Partition function of an Ising spin glass on a 4×4 square grid

Spins σ = ±1 on sites a to p have H = −ΣJσσ′ over 24 bonds.
J = 1: ab, ae, bc, bf, cd, cg, ei, fg, gh, ij, im, jn, kl, ko, mn, no, op
J = −1: dh, ef, fj, gk, hl, jk, lp
Bound ln Z at kT = 2.

Bounds are rounded outwards (lower ones down, upper ones up), and the gaps between them come from the printed numbers.

As a trial state, keep only the tree ae, bc, bf, cd, ei, fg, fj, gh, hl, ij, jn, kl, mn, no, op. Correlations multiply along it, with t = tanh(1/2) = 0.4621, so the other bonds' J⟨σσ⟩ are: ab via eijf, −t⁵; cg via bf, t³; dh via cbfg, −t⁵; ef via ij, t³; gk via hl, t³; im via jn, t³; jk via fghl, −t⁵; ko via lhgfjn, t⁷; lp via hgfjno, −t⁷. Gibbs–Bogoliubov adds (4t³ − 3t⁵)/T to 16 ln 2 + 15 ln cosh(1/2), so ln Z ≥ 13.057. Retuning the tree's correlations gives 13.117, with ij moving most, to 0.67.

If a random tree contains each bond with probability ρ, then H is the mean of tree models with couplings J/ρ, and convexity bounds ln Z from above. With the two trees
ab, bf, cd, cg, dh, ef, fg, fj, ij, im, jk, kl, ko, no, op
ab, ae, bc, cd, dh, ei, fg, gh, gk, hl, ij, jn, lp, mn, no
equally likely, ln Z ≤ 16 ln 2 + 6 ln cosh(1/2) + 9 ln cosh(1) ≤ 15.716. Over all 100,352 spanning trees, ρ is the effective resistance: 61/112 on fg, fj, gk, jk; 127/224 on bf, cg, ef, gh, ij, jn, kl, ko; 75/112 on bc, ei, hl, no; 157/224 on ab, ae, cd, dh, im, lp, mn, op. That gives 15.483.

Any n sites can hold Σρ ≤ n − 1, and within that limit the best ρ evens out |J|/ρ. The densest part is the whole graph, with Σ|J| = 24 for 15 tree bonds. So ln Z ≤ 16 ln 2 + 15 ln cosh(4/5) ≤ 15.452, whatever the signs.

Splitting Z by the relative signs of some spins merges them into one, which feels the sum of their fields. Each line bounds one branch's ln Z with its own best ρ, after any constant ΣJσσ′/T among the merged spins.
f = k: field b − e − 2j + l + o; 15 ln 2 + ln cosh(1) + 5 ln cosh(4/5) + 8 ln cosh(3/4) ≤ 14.351
f = −k: field b − e + 2g − l − o; 15 ln 2 + ln cosh(1) + 5 ln cosh(4/5) + 8 ln cosh(3/4) ≤ 14.351
f = k = a: field 2b − 2j + l + o; 14 ln 2 + 2 ln cosh(1) + 10 ln cosh(3/4) + ln cosh(1/2) ≤ 13.2744
f = k = −a: field −2e − 2j + l + o; 14 ln 2 + 3 ln cosh(1) + 3 ln cosh(5/6) + 2 ln cosh(3/4) + 3 ln cosh(2/3) + 2 ln cosh(1/2) ≤ 13.3242
f = −k = a: field 2b + 2g − l − o; 14 ln 2 + 3 ln cosh(1) + 3 ln cosh(5/6) + 2 ln cosh(3/4) + 3 ln cosh(2/3) + 2 ln cosh(1/2) ≤ 13.3242
f = −k = −a: field −2e + 2g − l − o; 14 ln 2 + 2 ln cosh(1) + 10 ln cosh(3/4) + ln cosh(1/2) ≤ 13.2744
The table sums Z over these branches and those of further splits, giving each its own retuned tree for the lower bound. The spins are picked greedily for the upper bound, in an untimed search. Gaps are relative to ln Z − 16 ln 2, which by enumeration is 2.791.
spins merged | ln Z ≥ | ln Z ≤ | gap | time
fk | 13.300 | 15.045 | 63% | 0.2 s
fka | 13.477 | 14.686 | 43% | 0.2 s
fkap | 13.627 | 14.380 | 27% | 0.4 s
fkapn | 13.647 | 14.334 | 25% | 0.8 s
fkapni | 13.744 | 14.160 | 15% | 1 s
fkapnie | 13.744 | 14.160 | 15% | 2 s
fkapniej | 13.744 | 14.160 | 15% | 4 s

Of nine rings of 4 bonds, abfe, cdhg, fgkj, jkon and klpo are frustrated. Enumeration gives the levels −16 (×40), −14 (×144), −12 (×544), −10 (×1456), … and ln Z = 13.881. Bethe's choice ρ = 1 gives 13.973. At other temperatures, without branching, ln Z is bounded as follows.
T | tree ≥ | exact | reweighted ≤
8 | 11.20 | 11.28 | 11.39
4 | 11.56 | 11.83 | 12.26
1 | 19.14 | 20.31 | 25.30
1/2 | 34.77 | 35.76 | 48.72